A biaxial molecular magnet of spin 6 in a field along its easy axis: bounds from sums of squares

A giant spin has the anisotropy D S_z² + E′(S_x² − S_y²), with D = −1 and E′ = −0.2, so that z is its easy axis and y its hard one. The Zeeman field is (0, 0, 6). On the 13 states of S = 6, with [S_x, S_y] = iS_z,
H = −0.2 S_x² + 0.2 S_y² − S_z² − 6 S_z.
Bound the lowest eigenvalue E.

Bounds are rounded outwards (lower ones down, upper ones up). Gaps and percentages come from the printed numbers, unless stated otherwise.

A coherent state along the unit vector n has ⟨S_x²⟩ = 33 n_x² + 3, so ⟨H⟩ = −6.6 n_x² + 6.6 n_y² − 33 n_z² − 36 n_z − 3. At n = (0, 0, 1), E ≤ −72.0000. At the unrounded minimum the curvatures of ⟨H⟩/S are 14.80 and 19.20, so harmonic fluctuations would lower its −72.00000 by (√19.20 − √14.80)²/4, to −72.07148 (uncertified). With m the projection on the unrounded best n, the states m = 5 and 4 lie 17.0 and 32.0 above m = 6, and |⟨6|H|4⟩| ≈ 1.62. Mixing m ≥ 4 gives E ≤ −72.08228 and m ≥ 2 gives E ≤ −72.08278.

Berezin–Lieb. H is an integral over coherent-state projectors, which resolve the identity, of a function found by S_x → 7 n_x and S_x² → 7·7.5 n_x² − 3.5. So E is at least that function's minimum on the sphere. The function is −10.5 n_x² + 10.5 n_y² − 52.5 n_z² − 42 n_z + 3.5. Adding 73.5 (n² − 1) and completing squares, E ≥ 3.5 − 73.5 − 21²/21 ≥ −91.0000.

Real squares. Adding 1.46 times the Casimir S_x² + S_y² + S_z² = 42 gives H + 61.32 = 1.26 S_x² + 1.66 S_y² + 0.46 S_z² − 6 S_z. Completing each square, E ≥ −61.32 − 3²/0.46 ≥ −80.8853. Equality would need the sharp values S_x = 0, S_y = 0 and S_z ≈ 6.52, against ΔS_x ΔS_y ≥ |⟨S_z⟩|/2 ≈ 3.26.

Complex squares are positive too, and bring in the commutators:
A = 1.18601 S_x + 1.3715 iS_y, A†A = 1.4066197201 S_x² + 1.88101225 S_y² − 1.626612715 S_z,
B = 0.38601 S_z − 2.31425, B†B = 0.1490037201 S_z² − 1.786647285 S_z + 5.3557530625.
With 1.38601 times the Casimir,
H + 58.21242 = 1.18601 S_x² + 1.58601 S_y² + 0.38601 S_z² − 6 S_z = A†A/1.18601 + B†B/0.38601 + r S_y² − 2.31425²/0.38601,
where r = 1.58601 − 1.3715²/1.18601 ≈ 9.7×10⁻⁶ > 0. So E ≥ −58.21242 − 2.31425²/0.38601 ≥ −72.0871.

Diagonalization gives E ≤ −72.082786, which is about 0.0828 below the best coherent state's −72.00000. Gaps are shares of that 0.0828. The ground state's unrounded moments give ⟨A†A/1.18601⟩ ≈ 0.00021, ⟨B†B/0.38601⟩ ≈ 0.0040 and ⟨r S_y²⟩ ≈ 2.5×10⁻⁵. The harmonic estimate is too high by 14%. The best sums of squares of polynomials of degree d in the spin give these bounds, beside the (uncertified) moments of their dual solutions. Each row has its own certificate, which isn't printed, so d = 1 can beat the rounded squares above.
d | operators | E ≥ | gap | ⟨S_x²⟩ | ⟨S_y²⟩ | ⟨S_z²⟩ | ⟨S_z⟩ | time
1 | 4 | −72.087044 | 5.1% | 3.47 | 2.59 | 35.94 | 6.00 | 10 ms
2 | 9 | −72.082787 | 0.0012% | 3.44 | 2.61 | 35.95 | 5.99 | 40 ms
exact | – | −72.082787 | – | 3.44 | 2.61 | 35.95 | 5.99 | –

For other spins, with the linear terms multiplied by S/6, the energy, that scale and each method's gap are below. The row S = 6 uses the figures above, and the others unrounded ones.
S | E ≤ | scale | Berezin–Lieb | real squares | d = 1 | d = 2
3 | −18.0429 | 0.0429 | 23185% | 10128% | 9.1% | ≤0.01%
6 | −72.0827 | 0.0828 | 22847% | 10631% | 5.1% | 0.0012%
12 | −288.1630 | 0.163 | 22599% | 10869% | 2.7% | ≤0.01%
24 | −1152.3236 | 0.324 | 22455% | 10985% | 1.4% | ≤0.01%